Ground-state bootstrap of a soft mode with three components

On the whole of ℝ³, with ħ = 1, H = ½(p_x² + p_y² + p_z²) + V and
  V = −(x² + y² + z²) − 0.1(x² + y² + z²)² − 0.25(x²y² + x²z² + y²z²) + 0.1(x² + y² + z²)³.
Bound the ground energy E₀ on both sides.

Bounds, including derived ones, are rounded outwards (lower ones down, upper ones up). Widths and growth factors come from the printed numbers, and keep two significant digits.

Expanded, V = 0.1x⁶ + 0.3x⁴y² + 0.3x⁴z² + 0.3x²y⁴ + 0.6x²y²z² + 0.3x²z⁴ + 0.1y⁶ + 0.3y⁴z² + 0.3y²z⁴ + 0.1z⁶ − 0.1x⁴ − 0.45x²y² − 0.45x²z² − 0.1y⁴ − 0.45y²z² − 0.1z⁴ − x² − y² − z². The ground state is invariant under z → −z, y → −y, x → −x, (y, z) → (z, y) and (x, y) → (y, x). The partial derivatives of V are
  V_x = 0.6x⁵ + 1.2x³y² + 1.2x³z² + 0.6xy⁴ + 1.2xy²z² + 0.6xz⁴ − 0.4x³ − 0.9xy² − 0.9xz² − 2x
  V_y = 0.6x⁴y + 1.2x²y³ + 1.2x²yz² + 0.6y⁵ + 1.2y³z² + 0.6yz⁴ − 0.9x²y − 0.4y³ − 0.9yz² − 2y
  V_z = 0.6x⁴z + 1.2x²y²z + 1.2x²z³ + 0.6y⁴z + 1.2y²z³ + 0.6z⁵ − 0.9x²z − 0.9y²z − 0.4z³ − 2z
Stationarity, ⟨[H, O]⟩ = 0, gives
  O = xp_x: ⟨p_x²⟩ = 0.6⟨x⁶⟩ + 1.2⟨x⁴y²⟩ + 1.2⟨x⁴z²⟩ + 0.6⟨x²y⁴⟩ + 1.2⟨x²y²z²⟩ + 0.6⟨x²z⁴⟩ − 0.4⟨x⁴⟩ − 0.9⟨x²y²⟩ − 0.9⟨x²z²⟩ − 2⟨x²⟩
So E₀ = ⟨ε⟩, with ε = 0.4x⁶ + 1.2x⁴y² + 1.2x⁴z² + 1.2x²y⁴ + 2.4x²y²z² + 1.2x²z⁴ + 0.4y⁶ + 1.2y⁴z² + 1.2y²z⁴ + 0.4z⁶ − 0.3x⁴ − 1.35x²y² − 1.35x²z² − 0.3y⁴ − 1.35y²z² − 0.3z⁴ − 2x² − 2y² − 2z².

Every state has ⟨O†O⟩ ≥ 0, and the ground state also has ⟨O†[H, O]⟩ ≥ 0, as O cannot lower its energy. For O = ∂_x + W, with a polynomial W, these are ⟨P⟩ ≥ 0 and ⟨N⟩ ≥ 0, where
  P = xV_x + W² − W_x, N = ½V_xx − 2WV_x + 0.5|∇W|², and likewise in the other variables.

From below:
  O = ∂_x − 0.28x + 0.44x³ + 0.38xy² + 0.38xz²: P₁ = 0.7936x⁶ + 1.5344x⁴y² + 1.5344x⁴z² + 0.7444x²y⁴ + 1.4888x²y²z² + 0.7444x²z⁴ − 0.6464x⁴ − 1.1128x²y² − 1.1128x²z² − 3.2416x² − 0.38y² − 0.38z² + 0.28
  O = ∂_y − 0.28y + 0.38x²y + 0.44y³ + 0.38yz²: P₂ = 0.7444x⁴y² + 1.5344x²y⁴ + 1.4888x²y²z² + 0.7936y⁶ + 1.5344y⁴z² + 0.7444y²z⁴ − 1.1128x²y² − 0.6464y⁴ − 1.1128y²z² − 0.38x² − 3.2416y² − 0.38z² + 0.28
  O = ∂_z − 0.28z + 0.38x²z + 0.38y²z + 0.44z³: P₃ = 0.7444x⁴z² + 1.4888x²y²z² + 1.5344x²z⁴ + 0.7444y⁴z² + 1.5344y²z⁴ + 0.7936z⁶ − 1.1128x²z² − 1.1128y²z² − 0.6464z⁴ − 0.38x² − 0.38y² − 3.2416z² + 0.28
  ε − 0.5P₁ − 0.5P₂ − 0.5P₃ = 0.0032x⁶ + 0.0606x⁴y² + 0.0606x⁴z² + 0.0606x²y⁴ + 0.1668x²y²z² + 0.0606x²z⁴ + 0.0032y⁶ + 0.0606y⁴z² + 0.0606y²z⁴ + 0.0032z⁶ + 0.0232x⁴ − 0.2372x²y² − 0.2372x²z² + 0.0232y⁴ − 0.2372y²z² + 0.0232z⁴ + 0.0008x² + 0.0008y² + 0.0008z² − 0.42
This equals −0.56 + Σ vᵀGv, where the positive pivots of G's Gaussian elimination show that it is a sum of squares:
  v = (z², y², x², 1), G = [0.0377, 0.0164, 0.0164, −0.0561; 0.0164, 0.0377, 0.0164, −0.0561; 0.0164, 0.0164, 0.0377, −0.0561; −0.0561, −0.0561, −0.0561, 0.14], pivots ≈ 0.038, 0.031, 0.028, 0.0061
  v = (xz², xy², x³, x), G = [0.05468, 0.0278, 0.00295, −0.0675; 0.0278, 0.05468, 0.00295, −0.0675; 0.00295, 0.00295, 0.0032, −0.00725; −0.0675, −0.0675, −0.00725, 0.113], pivots ≈ 0.055, 0.041, 0.0030, 5.6×10⁻⁴
  v = (yz², y³, x²y, y), G = [0.05468, 0.00295, 0.0278, −0.0675; 0.00295, 0.0032, 0.00296, −0.00725; 0.0278, 0.00296, 0.0547, −0.0675; −0.0675, −0.00725, −0.0675, 0.113], pivots ≈ 0.055, 0.0030, 0.040, 5.8×10⁻⁴
  v = (z³, y²z, x²z, z), G = [0.0032, 0.00296, 0.00296, −0.00725; 0.00296, 0.0547, 0.0278, −0.0675; 0.00296, 0.0278, 0.0547, −0.0675; −0.00725, −0.0675, −0.0675, 0.113], pivots ≈ 0.0032, 0.052, 0.040, 6.1×10⁻⁴
Hence E₀ ≥ −0.56.

From above:
  O = ∂_x + 1.9x: N₄ = −2.28x⁶ − 4.56x⁴y² − 4.56x⁴z² − 2.28x²y⁴ − 4.56x²y²z² − 2.28x²z⁴ + 3.02x⁴ + 5.22x²y² + 5.22x²z² + 0.3y⁴ + 0.6y²z² + 0.3z⁴ + 7x² − 0.45y² − 0.45z² + 0.805
  O = ∂_y + 1.9y: N₅ = −2.28x⁴y² − 4.56x²y⁴ − 4.56x²y²z² − 2.28y⁶ − 4.56y⁴z² − 2.28y²z⁴ + 0.3x⁴ + 5.22x²y² + 0.6x²z² + 3.02y⁴ + 5.22y²z² + 0.3z⁴ − 0.45x² + 7y² − 0.45z² + 0.805
  O = ∂_z + 1.9z: N₆ = −2.28x⁴z² − 4.56x²y²z² − 4.56x²z⁴ − 2.28y⁴z² − 4.56y²z⁴ − 2.28z⁶ + 0.3x⁴ + 0.6x²y² + 5.22x²z² + 0.3y⁴ + 5.22y²z² + 3.02z⁴ − 0.45x² − 0.45y² + 7z² + 0.805
  −ε − 0.2N₄ − 0.2N₅ − 0.2N₆ = 0.056x⁶ + 0.168x⁴y² + 0.168x⁴z² + 0.168x²y⁴ + 0.336x²y²z² + 0.168x²z⁴ + 0.056y⁶ + 0.168y⁴z² + 0.168y²z⁴ + 0.056z⁶ − 0.424x⁴ − 0.858x²y² − 0.858x²z² − 0.424y⁴ − 0.858y²z² − 0.424z⁴ + 0.78x² + 0.78y² + 0.78z² − 0.483
This equals −0.65 + Σ vᵀGv:
  v = (z², y², x², 1), G = [0.01, 0.009, 0.009, −0.037; 0.009, 0.01, 0.009, −0.037; 0.009, 0.009, 0.01, −0.037; −0.037, −0.037, −0.037, 0.167], pivots ≈ 0.010, 0.0019, 0.0015, 0.020
  v = (xz², xy², x³, x), G = [0.0574, 0.056, 0.0553, −0.219; 0.056, 0.0574, 0.0553, −0.219; 0.0553, 0.0553, 0.056, −0.217; −0.219, −0.219, −0.217, 0.854], pivots ≈ 0.057, 0.0028, 0.0021, 0.0025
  v = (yz², y³, x²y, y), G = [0.0574, 0.0553, 0.056, −0.219; 0.0553, 0.056, 0.0553, −0.217; 0.056, 0.0553, 0.0574, −0.219; −0.219, −0.217, −0.219, 0.854], pivots ≈ 0.057, 0.0027, 0.0021, 0.0025
  v = (z³, y²z, x²z, z), G = [0.056, 0.0553, 0.0553, −0.217; 0.0553, 0.0574, 0.056, −0.219; 0.0553, 0.056, 0.0574, −0.219; −0.217, −0.219, −0.219, 0.854], pivots ≈ 0.056, 0.0028, 0.0021, 0.0025
Hence E₀ ≤ 0.65.

Give weight 1 to x, y and z and weight 3 to each momentum. Both conditions, for all O up to a total weight, and stationarity, for products of two such O, form a semidefinite program in the moments. Its least and greatest ⟨H⟩ bound E₀, and its duals are checked exactly. The width between the bounds is relative to the zero-point energy, E₀ − min V ≈ 1.69.

constraints | free moments | lower | upper | width | seconds
⟨V⟩ with position moments only | 6 | −2.0841 | none | — | 0.02
weight 3, without ⟨O†[H, O]⟩ ≥ 0 | 6 | −0.54 | none | — | 0.06
weight 3 (23 operators) | 8 | −0.54 | 0.50 | 0.62 | 0.09
weight 4 (47 operators) | 16 | −0.411 | −0.18 | 0.14 | 0.2
weight 5 (86 operators) | 26 | −0.3931 | −0.306 | 0.052 | 0.4
weight 6 (150 operators) | 40 | −0.39104 | −0.39019 | 5.0×10⁻⁴ | 0.8
weight 7 (249 operators) | 61 | −0.3907945 | −0.3907910 | 2.1×10⁻⁶ | 2
weight 8 (393 operators) | 88 | −0.39079284 | −0.39079281 | 1.8×10⁻⁸ | 10

Trial states give E₀ ≤ −0.27 (Hartree product) and E₀ ≤ −0.390769 (24 oscillator states a variable). The bootstrap's upper bound passes the first at weight 5.

With constraints left out at weight 6, each bound's distance from the opposite end of the best interval, [−0.39079284, −0.39079281], grows by the factor in brackets:

restriction | lower | upper
no product of two momenta | −0.39136 (×2.3) | −0.3849 (×9.8)
no O above weight 3 mixes variables | −0.452 (×250) | 0.41 (×1300)
no O above weight 3 mixes three variables | −0.39132 (×2.1) | −0.3843 (×11)
⟨O†O⟩ only without momenta | −1.00 (×2500) | −0.16 (×380)
⟨O†O⟩ only to weight 5 | −0.39125 (×1.8) | −0.362 (×48)

The same constraints bound other means. The further columns are uncertified.

mean of | certified at weight 6 | a loose optimum at weight 3, without ⟨O†[H, O]⟩ ≥ 0 | Hartree product state
x² | [0.6212, 0.6236] | 0.77 | 0.57
x²y² | [0.3181, 0.3194] | 0.60 | 0.32
x⁴ | [0.9014, 0.9040] | 0.60 | 0.74
p_x² | [0.5426, 0.5453] | 0.67 | 0.54

The covariance of x² and y² is in [−0.0708, −0.0664], so they are anticorrelated. O = x − 0.09x³ − 0.07xy² − 0.07xz² has zero mean, ⟨O[H, O]⟩ ≤ 0.3025 and ⟨O²⟩ ≥ 0.3999, so E₁ − E₀ ≤ 0.757 (diagonalization gives 0.747). The variance of x is at least 0.621, so the dipole sum rule makes its polarizability at least 4 × 0.621² ≥ 1.542.